A moment hierarchy for Fe₄Cr₄ as a 2×4 grid

Sites 1, 4, 5, 8 are Fe³⁺ (s = 5/2); sites 2, 3, 6, 7 are Cr³⁺ (s = 3/2). H = Σ J Sᵢ·Sⱼ over 10 bonds (model values, cm⁻¹):
J = 30 on 1–5, 4–8
J = 12 on 2–3, 2–6, 3–7, 6–7
J = 10 on 1–2, 3–4, 5–6, 7–8
It has 331,776 states and 4 site symmetries. Enclose its ground-state energy E₀.

Bounds are rounded outwards (lower ones down, upper ones up). Gaps and percentages come from the printed bounds.

Luttinger–Tisza. As a matrix, J + diag(μ) ⪰ 0 for μ = 36.6 on {1,4,5,8} and 39.3 on {2,3,6,7}. Then H + ½Σ μSᵢ² is a sum of squares, and E₀ ≥ −½Σ μ s(s+1) = −½(4×36.6×8.75 + 4×39.3×3.75) ≥ −935.25. With s² instead, unentangled states have ⟨H⟩ ≥ −634.35.

Or split H into solvable pieces and their symmetry images, and add up the minima. S(A) sums the spins on the sites A:
  12 S(2,7)·S(3,6) ≥ −12×3×(3 + 1) = −144
  10 S₁·S(2,5) ≥ −10×(5/2)×(4 + 1) = −125; likewise S₄·S(3,8), S₅·S(1,6) and S₈·S(4,7)
  10 S₁·S₅ ≥ −10×(5/2)×(5/2 + 1) = −87.5; likewise S₄·S₈
Pairs in several pieces get their full J: 3×10 = 30 on 1–5 (and pairs equivalent by symmetry). So E₀ ≥ −144 − 4×125 − 2×87.5 = −819. Luttinger–Tisza's optimum would make 12 S(2,7)·S(3,6) ≈ −180, below its minimum.

From above, couple spins of sizes a and b to c (a ⊗ b → c), step by step. In a coupled state Sᵢ acts as gᵢS(A) (projection theorem), with g = 1 at first. Joining A to B adds the energy K times the product S(A)·S(B), where K = Σ J gᵢgⱼ over the bonds between them:
  Align S(2,5) to 4: g = 3/8 for s = 3/2 and 5/8 for s = 5/2.
  Align S(3,8) to 4: g = 3/8 for s = 3/2 and 5/8 for s = 5/2.
  S(3,8) with S₄, 4 ⊗ 5/2 → 3/2: product (3.75 − 20 − 8.75)/2 = −12.5, K = 10×(3/8) + 30×(5/8) = 22.5, energy −281.25; g scales by (20 − 12.5)/3.75 = 2 and −1.
  S₁ with S(2,5), 5/2 ⊗ 4 → 3/2: product (3.75 − 8.75 − 20)/2 = −12.5, K = 10×(3/8) + 30×(5/8) = 22.5, energy −281.25; g scales by (8.75 − 12.5)/3.75 = −1 and 2.
  S(1,2,5) with S₇, 3/2 ⊗ 3/2 → 3: product (12 − 3.75 − 3.75)/2 = 2.25, K = 0, energy 0; g scales by 1/2 and 1/2.
  S(1,2,5,7) with S(3,4,8), 3 ⊗ 3/2 → 3/2: product (3.75 − 12 − 3.75)/2 = −6, K = 12×(3/8)×(3/4) + 12×(1/2)×(3/4) + 10×(1/2)×(5/4) = 14.125, energy −84.75; g scales by (12 − 6)/3.75 = 8/5 and −3/5.
  S(1…5,7,8) with S₆, 3/2 ⊗ 3/2 → 0: product (0 − 3.75 − 3.75)/2 = −3.75, K = 12×(3/5) + 10 + 12×(4/5) = 26.8, energy −100.5.
So E₀ ≤ −2×281.25 − 84.75 − 100.5 = −747.75, with S = 0.

Matrix-product states of spin 0 keeping 10 and 30 multiplets (0.3 s) certify E₀ ≤ −776.472 and −776.473. From below, minimize ⟨H⟩ over moments that obey ⟨O†O⟩ ≥ 0 for O in a growing span of operators, and two commutator conditions that any ground state meets. Quadratics are Sᵢ·Sⱼ, Sᵢ×Sⱼ and the symmetric traceless tensors SᵢᵃSⱼᵇ (also with i = j). Gaps are relative to the best trial energy, −776.473:
  the identity and the 8 spins, which is Luttinger–Tisza with the best μ (10 moments, <0.1 s): E₀ ≥ −934.13, gap 20%
  + quadratics on the 10 bonds (69 moments, <0.1 s): E₀ ≥ −781.38, gap 0.63%
  + quadratics on 20 pairs within distance 2 (119 moments, <0.1 s): E₀ ≥ −778.95, gap 0.32%
  + quadratics on all 28 pairs (128 moments, 0.1 s): E₀ ≥ −778.26, gap 0.23%
  + ⟨[H, Sᵢ·Sⱼ×Sₖ]⟩ = 0 (128 moments, <0.1 s): E₀ ≥ −778.00, gap 0.20%
  + ⟨[O†, [H, O]]⟩ ≥ 0 (128 moments, 0.3 s): E₀ ≥ −777.48, gap 0.13%
  + Sᵢ(Sⱼ·Sₖ) and Sᵢ·Sⱼ×Sₖ on connected sites (484 moments, 0.5 s): E₀ ≥ −776.524, gap 0.0066%
So −97.0655 ≤ E₀/8 ≤ −97.0591. Entanglement gains at least −634.35 + 776.473 = 142.123 cm⁻¹, and the enclosure's width, 0.051, is 0.036% of that.

The quadratics gain 155.87 in reaching −778.26. That bound falls to −786.54 (5% of the gain lost) without Sᵢ·Sⱼ, falls to −867.48 (57% of the gain lost) without Sᵢ×Sⱼ and barely changes without the tensors.

Uncertified mean ⟨Sᵢ·Sⱼ⟩ in the last relaxation (trial state in brackets), for 24 of the 28 pairs:
  distance 1: −3.88 (−3.88) on 4 pairs like 1–2, −8.22 (−8.21) on 2 pairs like 1–5, −2.56 (−2.56) on 2 pairs like 2–3, −2.79 (−2.78) on 2 pairs like 2–6
  distance 2: 2.79 (2.79) on 4 pairs like 1–3, 3.42 (3.42) on 4 pairs like 1–6, 2.09 (2.09) on 2 pairs like 2–7
  distance 3: −3.59 (−3.60) on 2 pairs like 1–4
  distance 4: 3.56 (3.56) on 2 pairs like 1–8
The pieces' gap of 5.5% arises as the trial state's unrounded correlations give 12 S(2,7)·S(3,6) ≈ −128 against −144, 10 S₁·S(2,5) ≈ −121.0 against −125 and 10 S₁·S₅ ≈ −82.1 against −87.5.

With ⟨H⟩ at most the trial energy, quadratics and commutators certify that in any ground state ⟨Sᵢ·Sⱼ⟩, averaged over the 4 pairs like 1–2, is in [−3.94, −3.78], below the unentangled limit −3.75. Likewise S(S+1) ≤ 0.3, so the total spin is 0. As no loop is frustrated, Lieb–Mattis agrees.